Lattice gas on the maple-leaf lattice, with V₁, V₁′, V₁″, W₁ and W₂

The infinite maple-leaf lattice consists of the integer points (x, y) with x + 3y not divisible by 7, with metric R² = x² + xy + y². Each site has an occupation n = 0 or 1, and H = Σ V nᵢnⱼ + Σ W nᵢnⱼnₖ, counting each pair once, with couplings labelled by symmetry class. W₁ acts on every image of the equilateral triangle (1,0), (0,1), (1,1) (1 per site). W₂ acts on every image of the equilateral triangle (1,0), (2,0), (1,1) (1/3 per site).

class | R² | example | pairs per site
1 | 1 | (1,0) to (2,0) | 1
1′ | 1 | (1,0) to (0,1) | 1
1″ | 1 | (0,1) to (1,1) | 1/2

Bound the least energy per site E₀ at each density θ from 0 to 1, for (V₁, V₁′, V₁″, W₁, W₂) = (3, 1, 1, 1, −1), (5, 5, 3, −2, −1), (12, 5, 13, 2, −1), (4, 4, −4, −1, −1) and (8, −3, 2, −4, 2).

With spatial averages θ = ⟨n⟩, P = ⟨nᵢnⱼ⟩ and T = ⟨nᵢnⱼnₖ⟩, the energy per site is E = V₁P₁ + V₁′P₁′ + (1/2)V₁″P₁″ + W₁T₁ + (1/3)W₂T₂. An inequality that holds in every state of a small cluster can be averaged over all the cluster's symmetry images. That makes it a linear constraint on these moments in any configuration, periodic or not. Below, a, b, c, … are the values on a cluster's sites, in order, and brackets give the classes of their pairs. Coexisting domains of two structures attain the chord between their points (θ, E). Kanamori's method proves a chord to be E₀ by writing E minus the chord as a sum of nonnegative terms.

For (3, 1, 1, 1, −1), E = 3P₁ + P₁′ + (1/2)P₁″ + T₁ − (1/3)T₂. A search of periodic cells suggests these structures, with moments (θ, P₁, P₁′, P₁″, T₁, T₂):
I: the empty lattice; (0, 0, 0, 0, 0, 0); E = 0
II: particles only where x − y ≡ 0 mod 3 (18-site cell); (1/3, 0, 0, 0, 0, 0); E = 0
III: particles only where 2x − y ≡ 1, 2, 5, 6, 10, 11 mod 14 (12-site cell); (1/2, 1/6, 0, 1/3, 0, 0); E = 2/3
IV: vacancies only where x − y ≡ 0 mod 3 (18-site cell); (2/3, 1/3, 1/3, 1/3, 0, 0); E = 3/2
V: the full lattice; (1, 1, 1, 1, 1, 1); E = 31/6

On the equilateral triangle a (1,0), b (2,0), c (1,1) [all pairs in class 1; abc in T₂], ⟨ab(1−c) + ac(1−b) + bc(1−a)⟩ = 3P₁ − 3T₂, so L₁ = P₁ − T₂ ≥ 0.
Chord I–II is exact, as E = (1/3)L₁ + (8/3)P₁ + P₁′ + (1/2)P₁″ + T₁ ≥ 0.
On the equilateral triangle a (1,0), b (0,1), c (1,1) [ac in class 1; ab in 1′; bc in 1″], the integer N = a+b+c has ⟨N⟩ = 3θ and ⟨N²⟩ = 3θ + 2P₁ + 2P₁′ + 2P₁″, so (N−1)(N−2) ≥ 0 gives L₂ = 1 − 3θ + P₁ + P₁′ + P₁″ ≥ 0.
On the sites of L₁, L₃ = ⟨(1−a)(1−b)(1−c)⟩ = 1 − 3θ + 3P₁ − T₂ ≥ 0.
Chord II–III is exact, as E − (4θ − 4/3) = (1/2)L₂ + (5/6)L₃ + (1/2)P₁′ + T₁ + (1/2)T₂ ≥ 0.
On (1,0), (0,1) [in class 1′], L₄ = ⟨(1−a)(1−b)⟩ = 1 − 2θ + P₁′ ≥ 0.
Chord III–IV is exact, as E − (5θ − 11/6) = (1/2)L₂ + (5/6)L₃ + (1/2)L₄ + T₁ + (1/2)T₂ ≥ 0.
On (0,1), (1,1) [in class 1″], L₅ = ⟨(1−a)(1−b)⟩ = 1 − 2θ + P₁″ ≥ 0.
On (1,0), (2,0) [in class 1], L₆ = ⟨(1−a)(1−b)⟩ = 1 − 2θ + P₁ ≥ 0.
On (1,0), (0,1), (1,1) [ac in 1; bc in 1″; abc in T₁], L₇ = ⟨c(1−a)(1−b)⟩ = θ − P₁ − P₁″ + T₁ ≥ 0.
Chord IV–V is exact, as E − (11θ − 35/6) = (1/3)L₃ + L₄ + (3/2)L₅ + 3L₆ + L₇ ≥ 0.

So at chemical potential μ the ground state has θ = 1/3 for 0 < μ < 4, θ = 1/2 for 4 < μ < 5 and θ = 2/3 for 5 < μ < 11. A linear program at fixed θ also bounds E₀, starting from the range that the one-site moment leaves each term alone (Fréchet's inequalities). The table gives its bound at the θ of II, III and IV as larger clusters are admitted, and the worst gap there, relative to the 113/162 by which IV beats a random arrangement with the same θ, which has E = 178/81.

θ | 1/3 | 1/2 | 2/3 | gap
each term alone (Fréchet) | −1/9 | −1/6 | 23/18 | 119%
plus L on ≤ 3 sites | 0 | 2/3 | 3/2 | 0

For (5, 5, 3, −2, −1), E = 5P₁ + 5P₁′ + (3/2)P₁″ − 2T₁ − (1/3)T₂. The candidates are:
I: θ = 0, E = 0
II: θ = 1/3, E = 0
III: θ = 1/2, E = 4/3
VI: vacancies only where 2x − y ≡ 3, 4 mod 7 (6-site cell); (2/3, 1/3, 1/3, 2/3, 1/3, 0); E = 11/3
V: θ = 1, E = 55/6

On (1,0), (0,1), (1,1) [ab in class 1′; abc in T₁], L₈ = ⟨ab(1−c)⟩ = P₁′ − T₁ ≥ 0.
Chord I–II is exact, as E = (1/3)L₁ + 2L₈ + (14/3)P₁ + 3P₁′ + (3/2)P₁″ ≥ 0.
Chord II–III is exact, as E − (8θ − 8/3) = (3/2)L₂ + (7/6)L₃ + 2L₈ + (3/2)P₁′ + (5/6)T₂ ≥ 0.
On (1,0), (0,1), (1,1) [ac in 1; ab in 1′; bc in 1″; abc in T₁], L₉ = ⟨(1−a)(1−b)(1−c)⟩ = 1 − 3θ + P₁ + P₁′ + P₁″ − T₁ ≥ 0.
Chord III–VI is exact, as E − (14θ − 17/3) = (7/6)L₃ + 3L₄ + (1/2)L₈ + (3/2)L₉ + (5/6)T₂ ≥ 0.
Chord VI–V is exact, as E − ((33/2)θ − 22/3) = (1/3)L₃ + 3L₄ + (5/2)L₆ + (1/2)L₈ + (3/2)L₉ ≥ 0.
So θ = 1/3 for 0 < μ < 8, θ = 1/2 for 8 < μ < 14 and θ = 2/3 for 14 < μ < 33/2. At θ = 1/2 the linear program's bound, with Fréchet's inequalities always kept, drops from 4/3 to 3/4 without L₃ and 5/4 without L₈. No other single L matters there.

For (12, 5, 13, 2, −1), E = 12P₁ + 5P₁′ + (13/2)P₁″ + 2T₁ − (1/3)T₂. The candidates are:
I: θ = 0, E = 0
II: θ = 1/3, E = 0
VII: particles only where 2x − y ≡ 4, 5, 6 mod 7 (6-site cell); (1/2, 1/6, 1/3, 0, 0, 0); E = 11/3
IV: θ = 2/3, E = 47/6
V: θ = 1, E = 151/6

Chord I–II is exact, as E = (1/3)L₁ + (35/3)P₁ + 5P₁′ + (13/2)P₁″ + 2T₁ ≥ 0.
Chord II–VII is exact, as E − (22θ − 22/3) = 5L₂ + (7/3)L₃ + (3/2)P₁″ + 2T₁ + 2T₂ ≥ 0.
Chord VII–IV is exact, as E − (25θ − 53/6) = 5L₂ + (7/3)L₃ + (3/2)L₅ + 2T₁ + 2T₂ ≥ 0.
Chord IV–V is exact, as E − (52θ − 161/6) = (1/3)L₃ + 5L₄ + (17/2)L₅ + 13L₆ + 2L₇ ≥ 0.
So θ = 1/3 for 0 < μ < 22, θ = 1/2 for 22 < μ < 25 and θ = 2/3 for 25 < μ < 52. At θ = 2/3 the linear program's bound drops from 47/6 to 139/18 without L₃. No other single L matters there.

For (4, 4, −4, −1, −1), E = 4P₁ + 4P₁′ − 2P₁″ − T₁ − (1/3)T₂. The candidates are:
I: θ = 0, E = 0
VIII: particles only where 2x − y ≡ 1, 6 mod 7 (6-site cell); (1/3, 0, 0, 1/3, 0, 0); E = −2/3
III: θ = 1/2, E = 0
VI: θ = 2/3, E = 1
V: θ = 1, E = 14/3

Chord I–VIII is exact, as E + 2θ = (1/3)L₁ + 2L₇ + 3L₈ + (17/3)P₁ + P₁′ ≥ 0.
Chord VIII–III is exact, as E − (4θ − 2) = 2L₃ + 2L₇ + 3L₈ + P₁′ + (5/3)T₂ ≥ 0.
Chord III–VI is exact, as E − (6θ − 3) = 2L₃ + L₄ + 2L₇ + 3L₈ + (5/3)T₂ ≥ 0.
Chord VI–V is exact, as E − (11θ − 19/3) = (1/3)L₃ + L₄ + 5L₆ + 2L₇ + 3L₈ ≥ 0.
So θ = 1/3 for −2 < μ < 4, θ = 1/2 for 4 < μ < 6 and θ = 2/3 for 6 < μ < 11. At θ = 1/2 the linear program's bound drops from 0 to −1 without L₃, −1/3 without L₇ and −1/2 without L₈. No other single L matters there.

For (8, −3, 2, −4, 2), E = 8P₁ − 3P₁′ + P₁″ − 4T₁ + (2/3)T₂. The candidates are:
I: θ = 0, E = 0
IX: particles only where x − 4y ≡ 1, 4, 5, 16, 17, 20 mod 21 (18-site cell); (1/3, 0, 1/3, 0, 0, 0); E = −1
X: vacancies only where x − 4y ≡ 1, 4, 5, 16, 17, 20 mod 21 (18-site cell); (2/3, 1/3, 2/3, 1/3, 1/3, 0); E = −1/3
V: θ = 1, E = 8/3

On the sites of L₂, (a−b+c)(a−b+c−1) ≥ 0 gives L₁₀ = θ + P₁ − P₁′ − P₁″ ≥ 0.
On (1,0), (0,1), (1,1) [bc in class 1″; abc in T₁], L₁₁ = ⟨bc(1−a)⟩ = P₁″ − T₁ ≥ 0.
Chord I–IX is exact, as E + 3θ = 3L₁₀ + 4L₁₁ + 5P₁ + (2/3)T₂ ≥ 0.
Chord IX–X is exact, as E − (2θ − 5/3) = (5/3)L₃ + 3L₁₀ + 4L₁₁ + (7/3)T₂ ≥ 0.
On the sites of L₁, ⟨a(1−b)(1−c) + b(1−a)(1−c) + c(1−a)(1−b)⟩ = 3θ − 6P₁ + 3T₂, so L₁₂ = θ − 2P₁ + T₂ ≥ 0.
Chord X–V is exact, as E − (9θ − 19/3) = (19/3)L₆ + 3L₁₀ + 4L₁₁ + (2/3)L₁₂ ≥ 0.
So θ = 1/3 for −3 < μ < 2 and θ = 2/3 for 2 < μ < 9. At θ = 2/3 the linear program's bound drops from −1/3 to −4/3 without L₁₀. No other single L matters there.

The searches whose results were kept took 0.04 s, with candidate clusters and inequalities already listed.